A lower bound from overlapping impurity models for a Möbius ladder with 6 rungs in the Hubbard model

The 12 sites have one orbital each, and the 18 bonds are 1–2–…–12, 1–7, 1–12, 2–8, 3–9, 4–10, 5–11 and 6–12. The Hamiltonian is H = −t Σ hᵢⱼ + U Σ nᵢ↑nᵢ↓, where hᵢⱼ = Σσ (c†ᵢσ cⱼσ + h.c.) hops along a bond. Here t = 1 and U = 1, so energies are in units of t.

We bound E₀, the lowest energy of this finite lattice model with 10 electrons, by writing H as small impurity models plus free electrons.

Bounds are rounded outwards (lower ones down, upper ones up). Gaps and their percentages come from the printed numbers.

The one-electron levels are −3, −2 (twice), −0.732 (twice), 0 (twice), 1 (three times) and 2.732 (twice), so 10 free electrons close a shell below a gap of 0.732. The best determinant found gives −14.844 and a Lanczos vector of spin 0 over 627,264 determinants gives E₀ ≤ −15.024. The difference, 0.180, serves as the correlation energy.

Let P be the spin-summed density matrix of free electrons at a temperature τ. For τ = 0.2, the best of seven tried for single sites, the chemical potential is −0.37 and the occupations, each rounded from its full value, are over 1.99 (×3), 1.72 (×2), 0.28 (×2) and under 0.01 (×5). In P, site i is tied to just one other orbital, its bath fᵢ ∝ Σ Pᵢⱼcⱼ over j ≠ i. Since n↑n↓ = 0.5(n − 1)² + 0.5(n − 1), we take from H, for each site, the two-orbital piece 0.5(nᵢ − 1)² − vΣσ(c†ᵢσfᵢσ + h.c.) + a(nᵢ − 1) + b(Σσ f†ᵢσfᵢσ − 1), with fᵢ normalized. What remains has no interaction, and the lowest energies of all the parts add up to a lower bound, although the fᵢ overlap. A piece's lowest energy is taken over all electron numbers. Below, fᵢ is row i of 100P, rounded and without its smallest entries, for the first of the equivalent sites; v, a and b are tuned; and the slack is the piece's mean in the symmetry-averaged trial state less its bound.

sites | fᵢ ∝ | v | a | b | energy ≥ | slack
1, 2, 3, 4, 5, 6, 7, 8, 9, 10, 11, 12 | 56c₂ + 56c₁₂ + 26c₇ − 17c₅ − 17c₉ + 12c₃ − 12c₄ − 12c₁₀ + 12c₁₁ + 6c₆ + 6c₈ | 0.27 | 0.42 | 0.19 | −0.3635 | 0.031

The 12 pieces add up to at least −4.362. H's one-body matrix less theirs has eigenvalues e = −3.040, −2.039 (twice), −0.819 (twice), −0.803 (twice), −0.086 (three times) and 1.650 (twice), and the remainder is Σ e(n − 1) over those orbitals, plus (U/2)(10 − 12) = −1. With 10 electrons Σ e(n − 1) is at least −10.193, so E₀ ≥ −1 − 10.193 − 4.362 = −15.555. The 12 pieces' slacks add up to 0.372, which is 70% of the 0.531 between this and the upper bound. The pieces take so much hopping that the gap at the Fermi level shrinks from 0.732 to 0.016 in the remainder.

With P unrounded, τ sets how far the baths reach. A piece can also be a bond with its baths (orthogonalized to it and each other), any one-body terms and tuned shares of U. Each bound is found and verified in about 0.04 s for sites and 0.2 s for bonds, and gaps are shares of the correlation energy.

τ | neighbours' share of Σ Pᵢⱼ², i ≠ j | E₀ ≥ from 12 sites | gap | E₀ ≥ from 18 bonds | gap
0.1 | 83% | −15.579 | 308% | −15.171 | 82%
0.2 | 85% | −15.508 | 269% | −15.199 | 97%
0.3 | 87% | −15.546 | 290% | −15.254 | 128%
0.5 | 90% | −15.819 | 442% | −15.270 | 137%
0.7 | 93% | −15.973 | 527% | −15.266 | 134%
1 | 96% | −16.078 | 586% | −15.277 | 141%
2 | 99% | −16.172 | 638% | −15.386 | 201%

At τ = 0.1, the 36 connected triples with their baths (up to six orbitals, 9.9 s) give E₀ ≥ −15.129, a gap of 58%. Without baths, the bounds and gaps are −16.929 (1058%) for sites, −16.390 (759%) for bonds, −15.693 (372%) for triples and −15.527 (279%) for connected sets of four. At best, −15.129 ≤ E₀ ≤ −15.024. At other U, the best of those temperatures give:

U | best determinant | E₀ ≤ | τ | E₀ ≥ from sites | gap | τ | E₀ ≥ from bonds | gap
0.5 | −15.8865 | −15.9321 | 0.1 | −16.0823 | 329% | 0.1 | −15.9706 | 84%
2 | −12.761 | −13.455 | 0.3 | −14.767 | 189% | 0.2 | −13.975 | 75%
4 | −9.368 | −11.154 | 0.7 | −13.712 | 143% | 1 | −12.228 | 60%
8 | −6.269 | −8.686 | 2 | −12.519 | 159% | 1 | −10.574 | 78%